Magnetization steps of spins 1 on a 14-site fragment of the body-centred cubic lattice

All 14 sites have spin s = 1. H = Σ J Sᵢ·Sⱼ over 20 bonds:
J = 1 on 1–3, 1–5, 2–4, 2–5, 3–6, 4–7, 5–6, 5–7, 5–8, 5–9, 6–10, 7–10, 8–10, 8–11, 9–10, 9–12, 10–13, 10–14, 11–13, 12–14
Bound the lowest energy E(S) of each total spin. With M the total Sᶻ, which M are provably the ground state's in H − hM?

Bounds on E(S) are rounded outwards (lower ones down, upper ones up), and the largest ε is rounded up. Gaps, steps and percentages come from the printed numbers.

The polarized state has E(14) = 20×1 = 20. A magnon Σ uᵢS⁻ᵢ lowers this by ε if εuᵢ = Σⱼ J sⱼ(uᵢ − uⱼ). Here Σⱼ J sⱼ is 2 on {1,2,3,4,11,12,13,14}, 6 on {5,10} and 3 on {6,7,8,9}, which leads to ε(ε³ − 7ε² + 14ε − 7)²(ε³ − 13ε² + 46ε − 49)(ε⁴ − 13ε³ + 54ε² − 81ε + 32) = 0. The largest ε is the top root of ε³ − 13ε² + 46ε − 49, just under 8.033. With each spin split into 2s spins 1/2, magnons are bosons whose hard cores and SᶻSᶻ repulsion (J > 0) only raise the energy, so E(14 − k) ≥ 20 − 8.033k, and ε is the saturation field.

For S = 10, split H − 5M into solvable pieces, whose minima add up to a lower bound. S(A) sums the spins on the sites A, and a ⊗ b → c gives the sizes of two spins and of their sum. M′ is a piece's own M:
  S₁·S₃ − 2M′ is least at 1 ⊗ 1 → 1: −1 − 2×1 = −3; likewise S₂·S₄, S₁₁·S₁₃ and S₁₂·S₁₄
  S₃·S₆ − 2M′ is least at 1 ⊗ 1 → 1: −1 − 2×1 = −3; likewise S₄·S₇, S₈·S₁₁ and S₉·S₁₂
  0.25 S₅·S(1,2,6) − 0.75M′ is least at 1 ⊗ 3 → 2: 0.25×(−4) − 0.75×2 = −2.5; likewise S₅·S(1,2,7), S₁₀·S(8,13,14) and S₁₀·S(9,13,14)
  0.25 S₅·S(1,2,8) − 0.75M′ is least at 1 ⊗ 3 → 2: 0.25×(−4) − 0.75×2 = −2.5; likewise S₅·S(1,2,9), S₁₀·S(6,13,14) and S₁₀·S(7,13,14)
  0.25 S(5,10)·S(6,7,8) − 0.5M′ is least at 2 ⊗ 3 → 1: 0.25×(−8) − 0.5×1 = −2.5; likewise S(5,10)·S(6,7,9), S(5,10)·S(6,8,9) and S(5,10)·S(7,8,9)
Bonds in several pieces get their full J: 4×0.25 = 1 on 1–5, 5–6, 5–8 (and bonds equivalent by symmetry). The pieces' fields total 2 + 4×0.75 = 5 on 1, 2, 13, 14; 2×2 = 4 on 3, 4, 11, 12; 4×0.75 + 4×0.5 = 5 on 5, 10; 2 + 2×0.75 + 3×0.5 = 5 on 6, 7, 8, 9. The field missing on single spins costs at most 4×1×1 = 4. The sum is −4×3 − 4×3 − 4×2.5 − 4×2.5 − 4×2.5 − 4 = −58, so at M = S, E(S) ≥ −58 + 5S.

A moment bound minimizes ⟨H⟩ requiring only ⟨O†O⟩ ≥ 0 for spin polynomials O of a given degree, and that S² acts as S(S+1) in the moments used. From degree 2 it also uses two facts about a sector's lowest state: ⟨[H, Sᵢ·Sⱼ×Sₖ]⟩ = 0, and ⟨[O, [H, O]]⟩ ≥ 0 for O = Σ c Sᵢ·Sⱼ. At S = 10 the sizes are 22 (<0.1 s) and 704 (1 s) moments. Certified bounds on E(S), with the pieces retuned for each S:
S | multiplets | magnons ≥ | pieces ≥ | degree 1 ≥ | degree 2 ≥ | trial ≤
13 | 13 | 11.967 | 11.500 | −11.956 | 11.885 | 11.968
12 | 91 | 3.934 | 3.750 | −16.479 | 4.702 | 4.829
11 | 441 | −4.099 | −2.750 | −20.481 | −1.547 | −1.394
10 | 1638 | −12.132 | −8.000 | −24.059 | −6.799 | −6.673
9 | 4914 | −20.165 | −12.000 | −27.257 | −10.372 | −9.999
8 | 12,285 | −28.198 | −15.819 | −30.099 | −13.497 | −13.026
7 | 26,091 | −36.231 | −19.500 | −32.601 | −16.250 | −15.763
6 | 47,619 | −44.264 | −22.000 | −34.775 | −18.654 | −18.185
5 | 75,075 | −52.297 | −24.000 | −36.627 | −20.719 | −20.267
4 | 102,102 | −60.330 | −25.903 | −38.164 | −22.446 | −22.049
3 | 118,482 | −68.363 | −26.000 | −39.389 | −23.826 | −23.534
2 | 113,841 | −76.396 | −26.000 | −39.262 | −24.780 | −24.703
1 | 83,097 | −84.429 | −26.000 | −37.176 | −23.557 | −23.309
0 | 30,537 | −92.462 | −26.000 | −34.143 | −22.234 | −21.862

Relative to the spectrum's width, about 20 + 24.703 = 44.703, the worst gaps to the trial energies are 158% for magnons (at S = 0), 9.3% for pieces (at S = 0), 54% for degree 1 (at S = 13) and 1.1% for degree 2 (at S = 7).

M = S is lowest wherever its trial energy − hS is below the lower bound − hS′ of every other spin S′. That proves these steps below saturation:
  M = 2 between h = 0 and −23.826 + 24.703 = 0.877
  M = 10 between h = −6.673 + 10.372 = 3.699 and −1.547 + 6.673 = 5.126
  M = 11 between h = −1.394 + 6.799 = 5.405 and 4.702 + 1.394 = 6.096
  M = 12 between h = 4.829 + 1.547 = 6.376 and 11.967 − 4.829 = 7.138
  M = 13 between h = 11.968 − 4.702 = 7.266 and 20 − 11.968 = 8.032
The widest of these, at 5/7 of the full M, spans 18% of the saturation field. With the upper and lower bounds swapped, the same test shows that S = 0 and 1 are never lowest at any h ≥ 0. The table leaves M = 3, 4, 5, 6, 7, 8 and 9 undecided. The graph is bipartite, so Lieb–Mattis gives S = 2 at h = 0 without any numerics.